Exactly solvable pieces for the spin-2 Heisenberg model on the pendant-spin CdSO₄ net, J = (1, 1/3, 2/3)

Spins 2 sit on the infinite CdSO₄ net with one extra site hanging from every site. Its 3D cell has four sites (A1, A2, B1, B2), and A1(1,0,0) is A1 shifted by (1,0,0) cells. Each cell's six bonds form three symmetry classes:
class 1, J₁ = 1: A1–A1(1,0,0), A2–A2(0,1,0) (making chains)
class 2, J₂ = 1/3: A1–A2, A1–A2(0,0,1) (making chains)
class 3, J₃ = 2/3: A1–B2, A2–B1 (to the pendant sites, making dimers)
H = Σ J Sᵢ·Sⱼ counts each bond once, with ħ = 1. Bound the ground-state energy per site, e.

Decimal bounds are rounded outwards (lower ones down, upper ones up). Gaps and percentages come from the printed numbers.

Let cₖ be the mean of ⟨S·S⟩ over class k. The classes have 1/2, 1/2 and 1/2 bonds per site, so e = (1/2)c₁ + (1/6)c₂ + (1/3)c₃. An operator inequality on a small piece, averaged over its symmetry copies, constrains c₁, c₂ and c₃ in any state. Minimizing e under such constraints gives a lower bound. A piece's sites are numbered as listed, and a sum of spins shares its letter with its quantum number.

Single bonds allow −6 ≤ c₁, c₂, c₃ ≤ 4, so e ≥ −6, with the optimum c = (−6, −6, −6).

Stars.
(a) On the three-arm star {A1, A2, B2, A2(0,0,1)}, K = S₂+S₃+S₄ and T = S₁+K give S₁·K = (1/2)T(T+1) − (1/2)K(K+1) − 3, with minimum −14 at (K, T) = (6, 4) (next −12 at (5, 3), then −10 at (4, 2)). Its bonds 1–2, 1–4 (class 2) and 1–3 (class 3) give 2c₂ + c₃ ≥ −14, which the last optimum's −18 violates.
(b) The three-arm star {A1, B2, A1(1,0,0), A1(−1,0,0)} has the levels of (a). Its bonds 1–3, 1–4 (class 1) and 1–2 (class 3) give 2c₁ + c₃ ≥ −14, which the last optimum's −18 violates.
By (a) and (b), e = (1/12)(2c₂ + c₃) + (1/4)(2c₁ + c₃) ≥ −7/6 − 7/2 = −14/3, now at c = (−4, −4, −6).

Trial states give upper bounds.
Put A2 and B2 down and A1 and B1 up, reversing with each step along the first or second axis. Then 2 of 2, 2 of 2 and 2 of 2 bonds are antiparallel, so c = (−4, −4, −4) and e ≤ −4.
On each antiparallel bond of class 1 or 3, with i up and j down, now apply exp(−2iθ SˣᵢSʸⱼ), and write s = sin θ, u = cos θ. These gates commute, and a partner of spin S shortens a site's mean spin by u^(2S). Summing 2S over a site's partners gives m = 12 (A1, A2) and 4 (B1, B2). With g = uᵐ⁻¹, a gated bond's ⟨S·S⟩ is multiplied by gᵢgⱼ + s(gᵢ + gⱼ), and any other's by u^(2S) for each partner that its ends don't share:
  c₁ = −4u²² − 8su¹¹
  c₂ = −4u²⁴
  c₃ = −4u¹⁴ − 4su³ − 4su¹¹
At s = 0.08, c ≈ (−4.3450, −3.7034, −4.4500) and e ≤ −4.2730.

Each row keeps the pieces above it, except in the last column. Gaps run from the exact fractions above to the −4.2730 of the gated state, relative to its magnitude.
pieces added | inequalities kept for these pieces (the strongest for each left side) | e ≥ | gap | e ≥ from these and single bonds
single bonds | 6 | −6.0000 | 40% | −6.0000
stars | 13 | −4.6667 | 9.2% | −4.6667
Of the inequalities kept in all rows together, eleven aren't printed above, as no bound in the table needs them.

So −4.6667 ≤ e ≤ −4.2730. The gated state leaves slack 2.1432 in (a) and 0.8600 in (b). Multiplied by 1/12 and 1/4, that is 45% and 55% of the gap of 0.3937. With e ≤ −4.2730, the inequalities above force c₁ ≤ −3.212; c₂ ≤ −1.638; c₃ ≤ −0.819.

Varying J₂ alone also uses:
  2c₁ + 2c₂ ≥ −18, from equal weights on the four-arm star {A1, A2, A1(1,0,0), A1(−1,0,0), A2(0,0,1)}
  2c₁ + 2c₂ + c₃ ≥ −22, from equal weights on the five-arm star {A1, A2, B2, A1(1,0,0), A1(−1,0,0), A2(0,0,1)}
The bound is then a broken line:
J₂ | optimal c | e ≥
0 to 4/3 | (−4, −4, −6) | −4 − 2J₂
4/3 to 2 | (−4, −5, −4) | −10/3 − (5/2)J₂